NH₂⁸⁺ as an equilateral triangle: a lower bound from the local energy of a combination of Slater functions

An electron moves around these fixed nuclei, with positions (x, y, z) in bohr:
  1: charge 7 at (0.002, 0, 0)
  2: charge 1 at (−0.344, 0.2, 0)
  3: charge 1 at (−0.344, −0.2, 0)
E is the ground-state energy. In atomic units, without the constant repulsion between the nuclei, H = −∇²/2 + V, where V is the sum over the nuclei of −(charge)/(distance from the nucleus). Write Δ for ∇².
A variational calculation with many Gaussians gives E ≈ −29.525 (computed). The task is to prove a lower bound without a basis set.

Terms that are alike share a coefficient, and are written as sums:
  Σ is over all the nuclei
  Σ_A is over nucleus 1
  Σ_B is over nuclei 2 and 3
  Σ_K is over the pairs (1, 2) and (1, 3), 0.40 apart
  Σ_L is over the pair (2, 3), 0.40 apart
Inside a sum, a is the electron's distance from the first nucleus and b from the second. So |∇a| = 1 and Δa = 2/a, and c = ∇a·∇b is the cosine of the angle between the directions to the two nuclei. Also r² = x² + y² + z².

For a positive function P, which may have cusps but no kink across a surface, the local energy of φ = P is
  W = Hφ/φ = V − ΔP/(2P).
For any state ψ, integration by parts gives ⟨ψ|H − W|ψ⟩ = ∫|∇ψ − ψ∇φ/φ|²/2 ≥ 0, so E ≥ inf W (Barta's inequality). If P is a linear combination of fixed functions, W ≥ a given bound is one linear constraint on the coefficients for each point, so the best bound comes from linear programs, and needs no integrals. Only a few constraints are active. Adding a multiple of f to P changes W at the rate ((V − W)f − Δf/2)/P. The sum of these rates, weighted by the active constraints' Lagrange multipliers, is the rate at which the best bound starts to change, so it gives the coefficient's sign. The exception is an f that outgrows P far away, as a negative coefficient would then make P negative. Limits are for ε → 0⁺. Where W diverges, the constraint is that its leading coefficient is not negative, and the rates are those of that coefficient. The rates use the printed coefficients. Multipliers and optimized values are only computed. The multipliers add up to 1, apart from those where W diverges, and negligible ones are left out. “Proved” means that P > 0 and W ≥ the bound were verified for all configurations by interval arithmetic on boxes, with 1/r as a coordinate far away, and with each pole bounded through its coefficient. Proved bounds are rounded down, and the gaps and their percentages come from the bounds and E as printed.

Far away, W tends to −k²/2 if P falls off as exp(−kr), so the bound can only approach E if k ≤ √(−2E) ≈ 7.68. Start with equal orbitals on all the nuclei, P = Σ(exp(−6.6a)). At a nucleus, W has a pole with coefficient 6.6/P minus the charge. For one nucleus of each kind:
  nucleus 1: P ≈ 1.143, coefficient −1.226
  nucleus 2: P ≈ 1.143, coefficient 4.774
A negative pole leaves W unbounded below, so this gives no bound.

Each new term comes from a scan of simple ones, with exponents and constants sized from the variational calculation. Every candidate in turn is added, with all the coefficients roughly optimized, and is set aside if that fails or makes them very large. One of the rest is picked by how close its bound comes to the computed E, with a penalty for a long formula. The other candidates shown are sampled afterwards, favouring those that gain, but leaving out any that beat it or nearly tie. Pairs of the candidates shown are tried too, though some may be skipped. A pair is kept only if it looks clearly better than those tried that include the term picked and have no tiny coefficient. The search also tries dropping a term that it added earlier. These tries are reported only when they are adopted.

Round 1. About 90 candidates are tried for a term βf, including these:
  f = Σ_K((b² − a²) exp(−10b)), Δf = Σ_K((20a²/b − 60b − 100a² + 40ac + 100b²) exp(−10b)).
  f = Σ_K((a − b) exp(−6.6a)), Δf = Σ_K((2/a − 13.2(a − b)/a − 2/b + 13.2(c − 1) + 43.56(a − b)) exp(−6.6a)).
  f = Σ_L((a + b)² exp(−3.3a − 3.3b)), Δf = Σ_L((4(a + b)/a − 6.6(a + b)²/a + 4(a + b)/b − 6.6(a + b)²/b + 4(1 + c) − 26.4(1 + c)(a + b) + 21.78(1 + c)(a + b)²) exp(−3.3a − 3.3b)). It outgrows P far away, so β ≥ 0.
  f = Σ_B(exp(−20a)), Δf = Σ_B((400 − 40/a) exp(−20a)).
  f = Σ_A(exp(−6.6a)/(0.5 + a)), Δf = Σ_A((−13.2/(a(0.5 + a)) + 43.56/(0.5 + a) − 2/(a(0.5 + a)²) + 13.2/(0.5 + a)² + 2/(0.5 + a)³) exp(−6.6a)).
  f = Σ_B(exp(−10a)), Δf = Σ_B((100 − 20/a) exp(−10a)).
  f = Σ_A(a exp(−10a)), Δf = Σ_A((2/a − 40 + 100a) exp(−10a)).
With all the coefficients optimized again:
  f | best β | bound
  Σ_K((b² − a²) exp(−10b)) | −34 | −111
  Σ_K((a − b) exp(−6.6a)) | −0.83 | −48
  Σ_L((a + b)² exp(−3.3a − 3.3b)) | no bound
  Σ_B(exp(−20a)) | no bound
  Σ_A(exp(−6.6a)/(0.5 + a)) | 4.9 | −36
  Σ_B(exp(−10a)) | no bound
  Σ_A(a exp(−10a)) | −2.4 | −50
Keep Σ_A(exp(−6.6a)/(0.5 + a)), so that P = Σ(exp(−6.6a)) + β Σ_A(exp(−6.6a)/(0.5 + a)).
With β = 5, E ≥ −36.1 is proved, which leaves a gap of 6.6 to the computed E.
At the optimum, the active constraint is:
  (1) (−0.19, 0, 0), 0.19 from nucleus 1: multiplier 1

Round 2. About 90 candidates are tried for a term γf, including these:
  f = Σ_K((b − a) exp(−6.6b)), Δf = Σ_K((−2/a + 2/b − 13.2(b − a)/b + 13.2(c − 1) + 43.56(b − a)) exp(−6.6b)).
  f = Σ_B(exp(−6.6a)), Δf = Σ_B((43.56 − 13.2/a) exp(−6.6a)).
  f = Σ_K(exp(−10a − 10b)), Δf = Σ_K((−20/a − 20/b + 200 + 200c) exp(−10a − 10b)).
  f = Σ_A(a² exp(−20a)), Δf = Σ_A((6 − 120a + 400a²) exp(−20a)).
  f = z² exp(−6.6√(0.03 + r²))/(0.03 + r²), Δf = (2/(0.03 + r²) − 46.2z²/((0.03 + r²)√(0.03 + r²)) − 14z²/(0.03 + r²)² + 43.56r²z²/(0.03 + r²)² + 33r²z²/((0.03 + r²)²√(0.03 + r²)) + 8r²z²/(0.03 + r²)³) exp(−6.6√(0.03 + r²)).
  f = exp(−6.6√(0.03 + r²)), Δf = (43.56r²/(0.03 + r²) + 6.6r²/((0.03 + r²)√(0.03 + r²)) − 19.8/√(0.03 + r²)) exp(−6.6√(0.03 + r²)).
With all the coefficients optimized again:
  f | rate at (1) | best γ | bound
  Σ_K((b − a) exp(−6.6b)) | 1.6 | 1.6 | −33.4
  Σ_B(exp(−6.6a)) | −0.56 | −0.96 | −32.9
  Σ_K(exp(−10a − 10b)) | 0.39 | 3.4 | −35.1
  Σ_A(a² exp(−20a)) | 0.0067 | 120 | −35.0
  z² exp(−6.6√(0.03 + r²))/(0.03 + r²) | −1.0 | −0.65 | −35.4
  exp(−6.6√(0.03 + r²)) | 0.77 | 10 | −32.8
Keep exp(−6.6√(0.03 + r²)), so that P = Σ(exp(−6.6a)) + β Σ_A(exp(−6.6a)/(0.5 + a)) + γ exp(−6.6√(0.03 + r²)).
With γ = 10 and β = 8.6, E ≥ −32.9 is proved, which leaves a gap of 3.4.
At the optimum, the active constraints are:
  (1) (−0.24, 0, 0), 0.23 from nuclei 2 and 3: multiplier 0.87
  (2) (−0.04, 0, 0), 0.042 from nucleus 1: multiplier 0.13

Round 3. About 80 candidates are tried for a term δf, including these:
  f = Σ_L(ab exp(−10a − 10b)), Δf = Σ_L((2a/b + 2b/a − 20a(2 + c) − 20b(2 + c) + 2c + 200ab(1 + c)) exp(−10a − 10b)).
  f = Σ_B(a³ exp(−6.6a)), Δf = Σ_B((12a − 52.8a² + 43.56a³) exp(−6.6a)). It outgrows P far away, so δ ≥ 0.
  f = Σ_L(exp(−3.3a − 3.3b)/(a + b)), Δf = Σ_L((−6.6/(a(a + b)) − 6.6/(b(a + b)) + 21.78(1 + c)/(a + b) − 2/(a(a + b)²) − 2/(b(a + b)²) + 13.2(1 + c)/(a + b)² + 4(1 + c)/(a + b)³) exp(−3.3a − 3.3b)).
  f = Σ_K(exp(−3.3a − 3.3b)/(a + b)), Δf = Σ_K((−6.6/(a(a + b)) − 6.6/(b(a + b)) + 21.78(1 + c)/(a + b) − 2/(a(a + b)²) − 2/(b(a + b)²) + 13.2(1 + c)/(a + b)² + 4(1 + c)/(a + b)³) exp(−3.3a − 3.3b)).
  f = Σ_K((a + b)² exp(−3.3a − 3.3b)), Δf = Σ_K((4(a + b)/a − 6.6(a + b)²/a + 4(a + b)/b − 6.6(a + b)²/b + 4(1 + c) − 26.4(1 + c)(a + b) + 21.78(1 + c)(a + b)²) exp(−3.3a − 3.3b)). It outgrows P far away, so δ ≥ 0.
  f = Σ_K(exp(−5a − 5b)), Δf = Σ_K((−10/a − 10/b + 50 + 50c) exp(−5a − 5b)).
With all the coefficients optimized again:
  f | rates at (1), (2) | weighted sum | best δ | bound
  Σ_L(ab exp(−10a − 10b)) | 0.0064, −0.00094 | 0.0054 | 500 | −32.1
  Σ_B(a³ exp(−6.6a)) | −0.032, −0.073 | −0.037 | no gain (meaning under about 1% of what is left to gain)
  Σ_L(exp(−3.3a − 3.3b)/(a + b)) | 3.3, −1.1 | 2.7 | 1.8 | −32.3
  Σ_K(exp(−3.3a − 3.3b)/(a + b)) | 4.8, 0.59 | 4.3 | 1.6 | −31.0
  Σ_K((a + b)² exp(−3.3a − 3.3b)) | −0.19, −0.97 | −0.29 | no gain
  Σ_K(exp(−5a − 5b)) | 1.1, −0.17 | 0.93 | 7.5 | −30.6
Keep Σ_K(exp(−5a − 5b)), so that P = Σ(exp(−6.6a)) + β Σ_A(exp(−6.6a)/(0.5 + a)) + γ exp(−6.6√(0.03 + r²)) + δ Σ_K(exp(−5a − 5b)).
With δ = 7, γ = 16 and β = 17.1, E ≥ −30.65 is proved, which leaves a gap of 1.1.
At the optimum, the active constraints are:
  (1) (−0.25, 0, 0.22), 0.31 from nuclei 2 and 3: multiplier 0.72
  (2) (0.01, 0, 0.07), 0.070 from nucleus 1: multiplier 0.28

Round 4. So far k = 6.6. Try other values in P = Σ(exp(−ka)) + β Σ_A(exp(−ka)/(0.5 + a)) + γ exp(−k√(0.03 + r²)) + δ Σ_K(exp(−5a − 5b)), optimizing the coefficients for each:
  k = 5.5: set aside (meaning that the optimization failed, or made a coefficient far larger)
  k = 6.1: −30.71
  k = 6.6: −30.63
  k = 7.2: −31.46
  k = 7.6: −32.44
So k stays at 6.6.

Round 5. About 80 candidates are tried for a term ηf, including these:
  f = Σ_K((b² − a²) exp(−10b)).
  f = Σ_L(exp(−3.3a − 3.3b)/(a + b)).
  f = Σ_B(a³ exp(−6.6a)). It outgrows P far away, so η ≥ 0.
  f = Σ_K(exp(−6.6b)/(0.2 + a)), Δf = Σ_K((−13.2/(b(0.2 + a)) + 43.56/(0.2 + a) − 2/(a(0.2 + a)²) + 13.2c/(0.2 + a)² + 2/(0.2 + a)³) exp(−6.6b)).
  f = x exp(−10√(0.1 + r²)), Δf = (100r²x/(0.1 + r²) + 10r²x/((0.1 + r²)√(0.1 + r²)) − 50x/√(0.1 + r²)) exp(−10√(0.1 + r²)).
  f = Σ_L((a − b) exp(−6.6a) + (b − a) exp(−6.6b)), Δf = Σ_L((2/a − 13.2(a − b)/a − 2/b + 13.2(c − 1) + 43.56(a − b)) exp(−6.6a) + (−2/a + 2/b − 13.2(b − a)/b + 13.2(c − 1) + 43.56(b − a)) exp(−6.6b)).
With all the coefficients optimized again:
  f | rates at (1), (2) | weighted sum | best η | bound
  Σ_K((b² − a²) exp(−10b)) | 0.095, −0.011 | 0.065 | 2.6 | −30.50
  Σ_L(exp(−3.3a − 3.3b)/(a + b)) | 0.154, −0.266 | 0.036 | no gain
  Σ_B(a³ exp(−6.6a)) | 0.0077, −0.024 | −0.0012 | no gain
  Σ_K(exp(−6.6b)/(0.2 + a)) | 0.19, −0.90 | −0.12 | −0.69 | −30.23
  x exp(−10√(0.1 + r²)) | −0.014, 0.0000073 | −0.010 | −78 | −30.16
  Σ_L((a − b) exp(−6.6a) + (b − a) exp(−6.6b)) | 0.31, 0.016 | 0.23 | 1.4 | −30.42
Keep x exp(−10√(0.1 + r²)), so that P = Σ(exp(−6.6a)) + β Σ_A(exp(−6.6a)/(0.5 + a)) + γ exp(−6.6√(0.03 + r²)) + δ Σ_K(exp(−5a − 5b)) + ηx exp(−10√(0.1 + r²)).
With η = −80, δ = 7, γ = 22 and β = 24.4, E ≥ −30.18 is proved, which leaves a gap of 0.66.
At the optimum, the active constraints are:
  (1) (−0.04, 0, 0.08), 0.090 from nucleus 1: multiplier 0.49
  (2) (−0.33, 0, 0.16), 0.26 from nuclei 2 and 3: multiplier 0.3
  (3) (0.23, 0, 0), 0.23 from nucleus 1: multiplier 0.21

Round 6. About 80 candidates are tried for a term ζf, including these:
  f = Σ_A(a² exp(−10a)), Δf = Σ_A((6 − 60a + 100a²) exp(−10a)).
  f = Σ_B(exp(−10a)).
  f = Σ_A(a exp(−20a)), Δf = Σ_A((2/a − 80 + 400a) exp(−20a)).
  f = Σ_L(ab exp(−5a − 5b)), Δf = Σ_L((2a/b + 2b/a − 10a(2 + c) − 10b(2 + c) + 2c + 50ab(1 + c)) exp(−5a − 5b)).
With all the coefficients optimized again:
  f | rates at (1), (2), (3) | weighted sum | best ζ | bound
  Σ_A(a² exp(−10a)) | −0.015, 0.0082, 0.0098 | −0.0028 | −16 | −30.14
  Σ_B(exp(−10a)) | −0.12, −0.22, −0.016 | −0.13 | −0.64 | −30.08
  Σ_A(a exp(−20a)) | 0.032, −0.0042, −0.010 | 0.012 | 14 | −30.00
  Σ_L(ab exp(−5a − 5b)) | −0.0044, 0.025, −0.00079 | 0.0052 | 84 | −30.06
Keep Σ_A(a exp(−20a)), so that P = Σ(exp(−6.6a)) + β Σ_A(exp(−6.6a)/(0.5 + a)) + γ exp(−6.6√(0.03 + r²)) + δ Σ_K(exp(−5a − 5b)) + ηx exp(−10√(0.1 + r²)) + ζ Σ_A(a exp(−20a)).
With ζ = 14, η = −60, δ = 7, γ = 20.1 and β = 20.2, E ≥ −30.02 is proved, which leaves a gap of 0.50.
At the optimum, the active constraints are:
  (1) (−0.28, 0, 0.18), 0.28 from nuclei 2 and 3: multiplier 0.49
  (2) (0.21, 0, 0), 0.21 from nucleus 1: multiplier 0.33
  (3) (−0.02, 0, 0.05), 0.055 from nucleus 1: multiplier 0.18
  (4) (0.002 + ε, 0, 0), on nucleus 1: the coefficient of 1/ε in W, multiplier 0.13

Round 7. About 80 candidates are tried for a term κf, including these:
  f = Σ_K((a + b) exp(−3.3a − 3.3b)), Δf = Σ_K((2/a − 6.6(a + b)/a + 2/b − 6.6(a + b)/b − 13.2(1 + c) + 21.78(1 + c)(a + b)) exp(−3.3a − 3.3b)). It outgrows P far away, so κ ≥ 0.
  f = Σ_K(exp(−3.3a − 3.3b)/(a + b)).
  f = x exp(−10√(0.03 + r²)), Δf = (100r²x/(0.03 + r²) + 10r²x/((0.03 + r²)√(0.03 + r²)) − 50x/√(0.03 + r²)) exp(−10√(0.03 + r²)).
  f = Σ_B(a² exp(−10a)), Δf = Σ_B((6 − 60a + 100a²) exp(−10a)).
  f = y² exp(−10√(0.1 + r²)), Δf = (2 + 100r²y²/(0.1 + r²) + 10r²y²/((0.1 + r²)√(0.1 + r²)) − 70y²/√(0.1 + r²)) exp(−10√(0.1 + r²)).
  f = Σ_L(ab exp(−10a − 10b)).
With all the coefficients optimized again:
  f | rates at (1), (2), (3), (4) | weighted sum | best κ | bound
  Σ_K((a + b) exp(−3.3a − 3.3b)) | 0.37, 0.013, −0.48, −0.027 | 0.096 | 2.2 | −29.93
  Σ_K(exp(−3.3a − 3.3b)/(a + b)) | 0.25, −0.34, −0.47, −0.032 | −0.078 | −0.31 | −29.99
  x exp(−10√(0.03 + r²)) | −0.022, 0.056, −0.0026, −0.000050 | 0.0072 | 9.9 | −29.97
  Σ_B(a² exp(−10a)) | 0.036, −0.0026, −0.018, −0.00083 | 0.013 | 37 | −29.85
  y² exp(−10√(0.1 + r²)) | −0.0018, −0.0021, −0.0012, 0 | −0.0018 | −26 | −29.96
  Σ_L(ab exp(−10a − 10b)) | 0.0012, −0.000024, −0.00027, −0.0000076 | 0.00053 | 600 | −29.93
Keep Σ_B(a² exp(−10a)), so that P = Σ(exp(−6.6a)) + β Σ_A(exp(−6.6a)/(0.5 + a)) + γ exp(−6.6√(0.03 + r²)) + δ Σ_K(exp(−5a − 5b)) + ηx exp(−10√(0.1 + r²)) + ζ Σ_A(a exp(−20a)) + κ Σ_B(a² exp(−10a)).
With κ = 37, ζ = 40, η = −150, δ = 17, γ = 56 and β = 55.5, E ≥ −29.87 is proved, which leaves a gap of 0.35.

In all, P = Σ(exp(−6.6a)) + 55.5 Σ_A(exp(−6.6a)/(0.5 + a)) + 56 exp(−6.6√(0.03 + r²)) + 17 Σ_K(exp(−5a − 5b)) − 150x exp(−10√(0.1 + r²)) + 40 Σ_A(a exp(−20a)) + 37 Σ_B(a² exp(−10a))
gives E ≥ −29.87. The gap is 1.2% of the binding energy, −E.